Be₂⁷⁺ at a bond length of 6, lowest πu state: from a local energy fitted at a few configurations to a proof

An electron moves around two fixed nuclei on the z axis: A, of charge 4, at z = −3, and B, of charge 4, at z = 3. Its distances are a from A and b from B. E is the lowest level with angular momentum 1 about the z axis. In atomic units, without the constant Coulomb energy between A and B,
  H = −∇²/2 + V, with V = −4/a − 4/b.
A large variational calculation gives E ≈ −2.66454 (computed), and the continuum for this symmetry starts at 0. The task is to prove a lower bound without a basis set.

Use the prolate spheroidal coordinates λ = (a + b)/6 and μ = (a − b)/6, and let p = λ² − μ², so that λ ≥ 1, −1 ≤ μ ≤ 1 and V = −8λ/(3p). The lowest state is unique and has no nodes beyond those that its symmetry forces, so it is χ times a function of λ and μ that is even in μ, where χ = x + iy. As ∇²χ = 0, ∇²(χf) = χΔf, where Δf = ∇²f + 2∇χ·∇f/χ. Then
  |∇λ|² = (λ² − 1)/(9p), |∇μ|² = (1 − μ²)/(9p), ∇λ·∇μ = 0, Δλ = 4λ/(9p), Δμ = −4μ/(9p).

The local energy of φ = χ exp(−S) is
  W = Hφ/φ = V + ΔS/2 − |∇S|²/2.
For any state ψ of this form, integration by parts gives ⟨ψ|H − W|ψ⟩ = ∫|∇ψ − ψ∇φ/φ|²/2 ≥ 0, so E ≥ inf W (Barta's inequality). Here S must be finite inside the region. It may have cusps, but no kink across a surface, which would add a delta function to W. It is easy to choose the coefficients that maximize the lowest W on a sample of configurations, but that proves nothing, since the optimum tends to push W down wherever it is not sampled. So minimize W numerically to find a counterexample, a simple configuration where W is lower, add it to the sample, and optimize again. The coefficients are rounded one at a time, optimizing the rest again. Rounding can lower W a little. The final bound is a round number just below inf W, and its gap to E comes from the printed numbers. Where W can diverge, the constraint is that its leading coefficient is not negative. Limits are for ε → 0⁺.

Take S = αλ + β ln(2 + μ²) + γ ln(0.2 + μ²), for which
  W = −α²(λ² − 1)/(18p) + 2(α − 12)λ/(9p) + γ(1 − μ²)/(9p(0.2 + μ²)) − 4γμ²/(9p(0.2 + μ²)) − 2γμ²(1 − μ²)/(9p(0.2 + μ²)²) + β(1 − μ²)/(9p(2 + μ²)) − 4βμ²/(9p(2 + μ²)) − 2βμ²(1 − μ²)/(9p(2 + μ²)²) − (1 − μ²)(2γμ/(0.2 + μ²) + 2βμ/(2 + μ²))²/(18p).
The last two terms of S were picked by scanning about 16 simple ones, with constants sized from the variational wave function. That scan already optimized S over all configurations, and proved E ≥ −2.689 with
  S = 6.2λ − 6.303 ln(2 + μ²) − ln(0.2 + μ²).
Here the coefficients are found again from a sample, and the known optimum's gap to E sets how finely to round, and when to stop.

Begin with a sample of typical configurations, drawn at random from the variational wave function and moved to the nearest points of a coarse grid:
  λ = 1.04, μ = 1 (on the axis, 0.12 from B): W = −α²/18 + 1300α/459 − 2500β/1377 − 6250γ/1377 − 5200/153
  λ = 1.2, μ = 1 (on the axis, 0.60 from B): W = −α²/18 + 20α/33 − 100β/297 − 250γ/297 − 80/11
  λ = 1.4, μ = 1 (on the axis, 1.2 from B): W = −α²/18 + 35α/108 − 25β/162 − 125γ/324 − 35/9
  λ = 1.1, μ = 1 (on the axis, 0.30 from B): W = −α²/18 + 220α/189 − 400β/567 − 1000γ/567 − 880/63
  λ = 1.6, μ = 0.5 (3.3 from B): W ≈ −1.847 + 0.1539α − 0.008907β − 0.1158γ − (0.1937α)² − (0.05969β + 0.2985γ)²
The last was added because the fit to the others gave huge coefficients.

Round 1. The best coefficients for the sample are about γ = 3.4, β = −22.3 and α = 2.58, and the lowest W in it is then −1.995. That is above the computed E, so W must be lower somewhere else.
A counterexample is λ = 1, μ = 1 − ε (at B), where
  εW → α/9 − 2β/27 − 5γ/27 − 4/3.
With these coefficients that is −0.024, so W → −∞. Add it to the sample.

Round 2. The best coefficients for the sample are about γ = 3.5, β = −22.8 and α = 2.64, and the lowest W in it is then −2.004. That is above the computed E, so W must be lower somewhere else.
A counterexample is λ = 1, μ = 0.99 (between A and B, 0.030 from B), where
  W ≈ −134 + 11.167α − 7.3324β − 18.611γ − (0.1566β + 0.39547γ)².
With these coefficients that is −7.26. Add it to the sample.

Round 3. The best coefficients for the sample are about γ = 3.8, β = −24.3 and α = 2.68, and the lowest W in it is then −2.028. That is above the computed E, so W must be lower somewhere else.
A counterexample is λ = 1, μ = 0.9 (between A and B, 0.30 from B), where
  W ≈ −14.035 + 1.1696α − 0.65754β − 1.9424γ − (0.15098β + 0.42006γ)².
With these coefficients that is −6.60. Add it to the sample.

Round 4. The best coefficients for the sample are about γ = 1.3, β = −14 and α = 6.2, and the lowest W in it is then −2.561. That is above the computed E, so W must be lower somewhere else.
A counterexample is λ = 1, μ = 0.8 (between A and B, 0.60 from B), where
  W ≈ −7.4074 + 0.61728α − 0.27761β − 1.0099γ − (0.14285β + 0.44896γ)².
With these coefficients that is −3.012. Add it to the sample.

Round 5. The best coefficients for the sample are about γ = −0.48, β = −8.04 and α = 6.336, and the lowest W in it is then −2.640. That is above the computed E, so W must be lower somewhere else.
A counterexample is λ = 1.3, μ = 0.8 (1.5 from B), where
  W ≈ −3.3016 + 0.27513α − 0.09518β − 0.34625γ − (0.19107α)² − (0.083644β + 0.26288γ)².
With these coefficients that is −2.730. Add it to the sample.

Round 6. The best coefficients for the sample are about γ = −1.46, β = −5.22 and α = 6.14, and the lowest W in it is then −2.659. That is above the computed E, so W must be lower somewhere else.
A counterexample is λ = 1, μ = 0.5 (between A and B, 1.5 from B), where
  W ≈ −3.5556 + 0.2963α − 0.027435β − 0.35665γ − (0.10476β + 0.52378γ)².
With these coefficients that is −2.793. Add it to the sample.

Round 7. The best coefficients for the sample are about γ = −1.15, β = −5.975 and α = 6.152, and the lowest W in it is then −2.667.
A counterexample is λ = 1, μ = 0.65 (between A and B, 1.1 from B), where
  W ≈ −4.618 + 0.3848α − 0.1044β − 0.5861γ − (0.1265β + 0.4922γ)².
With these coefficients that is −2.700. Add it to the sample.

Round 8. The best coefficients for the sample are about γ = −0.98, β = −6.39 and α = 6.16, and the lowest W in it is then −2.672.
A counterexample is λ = 1.1, μ = 0.7 (1.2 from B), where
  W ≈ −4.0741 + 0.33951α − 0.10231β − 0.4863γ − (0.12729α)² − (0.11154β + 0.4025γ)².
With these coefficients that is −2.693. Add it to the sample.

Round 9. The best coefficients for the sample are about γ = −0.74, β = −6.97 and α = 6.172, and the lowest W in it is then −2.679.
A counterexample is λ = 1.1, μ = 0.8 (0.90 from B), where
  W ≈ −5.1462 + 0.42885α − 0.17533β − 0.63784γ − (0.14307α)² − (0.11353β + 0.35679γ)².
With these coefficients that is −2.699. Add it to the sample.

Round 10. The best coefficients for the sample are about γ = −0.95, β = −6.45 and α = 6.216, and the lowest W in it is then −2.682.
A counterexample is λ = 1.2, μ = 0.8 (1.2 from B), where
  W ≈ −4 + 0.33333α − 0.12492β − 0.45446γ − (0.1748α)² − (0.095827β + 0.30117γ)².
With these coefficients that is −2.689. Add it to the sample.

Round 11. The best coefficients for the sample are about γ = −1.1, β = −6.07 and α = 6.24, and the lowest W in it is then −2.685.
A counterexample is λ = 1.2, μ = 0.7 (1.5 from B), where
  W ≈ −3.3684 + 0.2807α − 0.077537β − 0.36856γ − (0.16041α)² − (0.097099β + 0.3504γ)².
With these coefficients that is −2.693. Add it to the sample.

Round 12. The best coefficients for the sample are about γ = −0.98, β = −6.353 and α = 6.182, and the lowest W in it is then −2.685.
A counterexample is λ = 1.14, μ = 1 (on the axis, 0.42 from B), where
  W ≈ −10.147 + 0.84557α − 0.49449β − 1.2362γ − (0.2357α)².
With these coefficients that is −2.690. Add it to the sample.

Round 13. The best coefficients for the sample are about γ = −0.98, β = −6.36 and α = 6.2, and the lowest W in it is then −2.686.
No configuration is much lower now. With S = 6.2λ − 6.36 ln(2 + μ²) − 0.98 ln(0.2 + μ²), the inequality W ≥ −2.689, with its denominators cleared, was verified rigorously for all configurations by Bernstein subdivision. That proves E ≥ −2.689, which leaves a gap of 0.024 to the computed E. This bound is the same as the one that the scan had already proved. Without rounding, the lowest W in the sample could reach −2.686 (computed). So no coefficients can give more than about that, and the rest of the gap needs more terms.